Temple's bound for Be₂H₄¹¹⁺ as a piece of the body-centred cubic lattice

Nuclei 1–6, of charges 1, 1, 4, 4, 1, 1, are fixed at (0,0,0), (0,0,2), (0,0,4), (1,1,1), (1,1,3) and (1,1,5), in units of 0.6/√3. An electron in ℝ³, at distances r₁, …, r₆ from them, has H = −½Δ − 1/r₁ − 1/r₂ − 4/r₃ − 4/r₄ − 1/r₅ − 1/r₆ in atomic units. We enclose its ground energy E from a trial function's mean ⟨H⟩ and variance σ².

Bounds are rounded outwards (lower ones down, upper ones up), and gaps come from the printed numbers. Each basis's ⟨H⟩ and Eckart's numerator are rounded up, and ρ and Eckart's denominator down.

The point group C₂h makes the sites within {1,6}, {2,5} and {3,4} equivalent. The distances, which the sums use unrounded, are
site | to 1 | to 2 | to 3 | to 4 | to 5 | to 6 | others' charge/distance, summed | ⟨H⟩ in its 1s orbital
1 | 0 | 0.693 | 1.39 | 0.6 | 1.15 | 1.8 | 12.4 | −8.44
2 | 0.693 | 0 | 0.693 | 0.6 | 0.6 | 1.15 | 16.4 | −9.66
3 | 1.39 | 0.693 | 0 | 1.15 | 0.6 | 0.6 | 8.98 | −16.9

The ground state has no node, so the group leaves it unchanged, and all trial functions below are invariant too. If ρ is at most the next level of that symmetry, then ⟨(H−E)(H−ρ)⟩ ≥ 0, so E ≥ ⟨H⟩ − σ²/(ρ − ⟨H⟩) once ⟨H⟩ < ρ. Birman–Schwinger with N Sturmian shells on each of the 6 sites and a bounded tail certifies these floors under the first three such levels:
N | lowest | second | third | time
2 | −22.9 | −14.3 | −12.4 | 20 ms
4 | −18.8 | −11.3 | −9.02 | 20 ms
6 | −18.2 | −10.6 | −8.61 | 40 ms
8 | −18.1 | −10.4 | −8.52 | 0.1 s
12 | −18.0 | −10.3 | −8.48 | 1.3 s
13 | −17.97 | −10.24 | −8.468 | 2.3 s
So take ρ = −10.3.

As a first trial function u, add up
e^(−6rᵢ²) for i = 1,6;
e^(−1.2rᵢ²) + 4e^(−6rᵢ²) for i = 2,5;
10e^(−6rᵢ²) + 9e^(−40rᵢ²) for i = 3,4.
With T = −½Δ and V = T − H, normalized u has ⟨T⟩ = 6.23, ⟨V⟩ = 23.97, ‖Tu‖² = 161.8, 2⟨Tu,Vu⟩ = 547.1 and ⟨V²⟩ = 751.2. So ⟨H⟩ is in [−17.75, −17.74] and σ² = ‖Hu‖² − ⟨H⟩² ≈ 161.8 − 547.1 + 751.2 − 314.8, from unrounded integrals, is at most 51.1, which gives E ≥ −17.75 − 51.1/7.44 ≥ −24.7.

Now give each site Gaussians with exponents 0.3×2.5ʲ, j = 0–31 for s, 1–10 for p, 1–6 for d and 2–4 for f, and keep their combinations of that symmetry; the interval integrals take 8.1 s. Temple uses the Ritz vector, and Lehmann's bound is Temple's maximized over the basis, which grows in j or in angular momentum, whichever gives the smaller σ². The split is the percentage of σ² within 0.03 of a site, from 0.03 to 0.3, and beyond 0.3 (uncertified).
basis | size | ⟨H⟩ | σ² ≤ | split | Temple | Lehmann | its gap/(−E)
s, j≤3 | 12 | −17.13 | 51.9 | 34/55/11 | −24.8 | −20.0 | 16%
s, j≤6 | 21 | −17.83 | 43.6 | 82/16/2 | −23.7 | −19.5 | 9.3%
s, j≤10 | 33 | −17.861 | 10.4 | 82/9/9 | −19.24 | −18.79 | 5.2%
s, j≤15 | 48 | −17.861 | 2.71 | 35/30/35 | −18.22 | −18.16 | 1.7%
sp, j≤15 | 108 | −17.9364 | 0.975 | 93/4/3 | −18.065 | −18.025 | 0.49%
sp, j≤20 | 123 | −17.9364 | 0.167 | 56/25/19 | −17.959 | −17.956 | 0.11%
sp, j≤25 | 138 | −17.93646 | 0.0876 | 17/47/36 | −17.9480 | −17.9453 | 0.049%
spd, j≤25 | 192 | −17.93744 | 0.0155 | 66/19/15 | −17.9395 | −17.9392 | 0.0098%
spd, j≤31 | 210 | −17.937448 | 0.00676 | 22/44/34 | −17.93834 | −17.93803 | 0.0032%
spdf, j≤31 | 246 | −17.937481 | 0.00166 | 47/27/26 | −17.93770 | −17.93765 | 0.00094%
In the last row Temple's bound is 0.00166/7.64 ≈ 0.00022 under ⟨H⟩, and beats the Sturmian floor −17.97.

Raising the top exponent from 279397 to 2.7×10⁷ divides σ² by 5.8 and lifts Temple's bound by 0.11, while the unrounded ⟨H⟩ moves by 1×10⁻⁷. A missing cusp costs variance in proportion to (charge × ψ)² at the site. The best ψ has |ψ| = 0.33 at {1,6}, |ψ| = 0.92 at {2,5} and |ψ| = 2.9 at {3,4}, which, counting every site, predicts shares of <1%, 1% and 99%; within 0.03 of the sites, the row sp, j≤15 has <1%, 1% and 99%. In the row s, j≤6, Lehmann's vector cuts Temple's error, measured from −17.937481, 3.7-fold although only 59% of it is the wanted state; 33% is the last row's second Ritz state, at −10.2.

Leaving out some of the 246 functions moves the two unrounded bounds as follows:
left out | ⟨H⟩ rises by | Lehmann falls by
j>10 | 0.00011 | 0.21
exponents up to 0.75 | 1.5×10⁻⁵ | 2.5×10⁻⁵
p | 0.0024 | 0.016
d | 0.00069 | 0.0047
f | 3.3×10⁻⁵ | 0.00038
those on {1,6} | 0.0012 | 0.014
those on {2,5} | 0.011 | 0.036
those on {3,4} | 0.64 | 0.64

With ρ = −14.3 from N = 2, Temple's last gap would be 0.00046 in place of 0.00022. Ignoring symmetry, ρ couldn't exceed the first excited level, about −16.39 (uncertified), which would widen the gap at least 4.9-fold. Lehmann's method with two levels under ρ = −8.47 gives E ≥ −17.93762. Its floor for the second level of this symmetry, with the second Ritz value, puts that level in [−10.20148, −10.20082], which is [7.73600, 7.73680] above E. By Eckart's inequality, at most (⟨H⟩ − E)/(ρ − E) ≤ 0.00014/7.63 ≤ 1.9×10⁻⁵ of the last Ritz vector's squared norm lies outside the true state. Altogether −17.93762 ≤ E ≤ −17.937481.